The lowest P° level of three bosons on a centre of charge 12, from its neighbours in Z

Three identical spinless bosons of unit mass and charge −1 move around a fixed charge Z = 12. In the continuum and in atomic units, H = Σᵢ(pᵢ²/2 − 12/rᵢ) + Σᵢ<ⱼ 1/rᵢⱼ. The sector P° has L = 1 and odd parity, with multiplets at E₁ ≤ E₂ ≤ …. Separate calculations give lower bounds on E₁ for two other values of the attracting charge Z, and for each a trial state with kinetic energy at most T, ⟨Σ1/rᵢ⟩ at least A and repulsion at most B:
Z | E₁ ≥ | T | A | B
10 | −101.80027 | 101.80005 | 21.35660 | 9.96596
18 | −344.64834 | 344.64784 | 39.35564 | 19.10580
What do these prove about E₁ at Z = 12, with no new integrals?

Bounds are rounded outwards (lower ones down, upper ones up), with square roots rounded up and E₁/Z² down. Gaps come from the printed bounds.

E₁ is a minimum over states, so each row gives an upper bound T − 12A + B. Shrinking all lengths by s makes that s²T − s(12A − B), whose least value is −(12A − B)²/(4T).
From Z = 10: 12A − B = 246.31324, so E₁ ≤ −144.51319 as it stands, and E₁ ≤ −148.99357 at s ≈ 1.2098.
From Z = 18: 12A − B = 453.16188, so E₁ ≤ −108.51404 as it stands, and E₁ ≤ −148.96052 at s ≈ 0.6574.

Without repulsion the sector begins with 1s²2p at −162, so E₁ ≥ −(9/8)Z² ≥ −162. Gaps below are measured from −148.99357, relative to the 13.00643 between these two.

1. In lengths 1/Z, H/Z² has a unit attracting charge and a positive repulsion of strength 1/Z. So E₁/Z² can only rise as Z falls, and E₁ ≥ (2/3)² × (−344.64834) ≥ −153.17704, a gap of 32%.
2. A minimum of linear functions of Z is concave, and lies above its chords. As 12 = (3/4)·10 + (1/4)·18, E₁ ≥ (3/4)(−101.80027) + (1/4)(−344.64834) ≥ −162.51229, a gap of 104%. Even −(9/8)Z² alone would lose (9/8) × 2 × 6 = 13.5 to this chord, against the 13.5 lost here.
3. Likewise E₁/Z² is concave in 1/Z. As 1/12 = (5/8)/10 + (3/8)/18, E₁ ≥ 144[(5/8)(−1.01800270) + (3/8)(−1.06372945)] ≥ −149.06164, a gap of 0.52%.
4. By the dilation above, √(−E₁) is a maximum of the linear functions (ZA − B)/(2√T), so it's convex in Z. Then √(−E₁) ≤ (3/4) × 10.0896120 + (1/4) × 18.5647069, and E₁ ≥ −149.04469, a gap of 0.39%.
5. Its slope never exceeds the limit √(9/8), so Z = 10 alone gives √(−E₁) ≤ 10.0896120 + 2 × 1.0606602, and E₁ ≥ −149.10688, a gap of 0.87%.

Thus −149.04469 ≤ E₁ ≤ −148.99357, by step 4. Uncertified, an interpolation of separate variational energies at Z = 4, 6, 10 and 18 gives E₁ ≈ −149.01280, and step 4 with those energies as inputs gives −149.04442. So of the gap of 0.05112, about 0.01923 is in the borrowed trial state, 0.03162 in the chord and 0.00027 in the given lower bounds.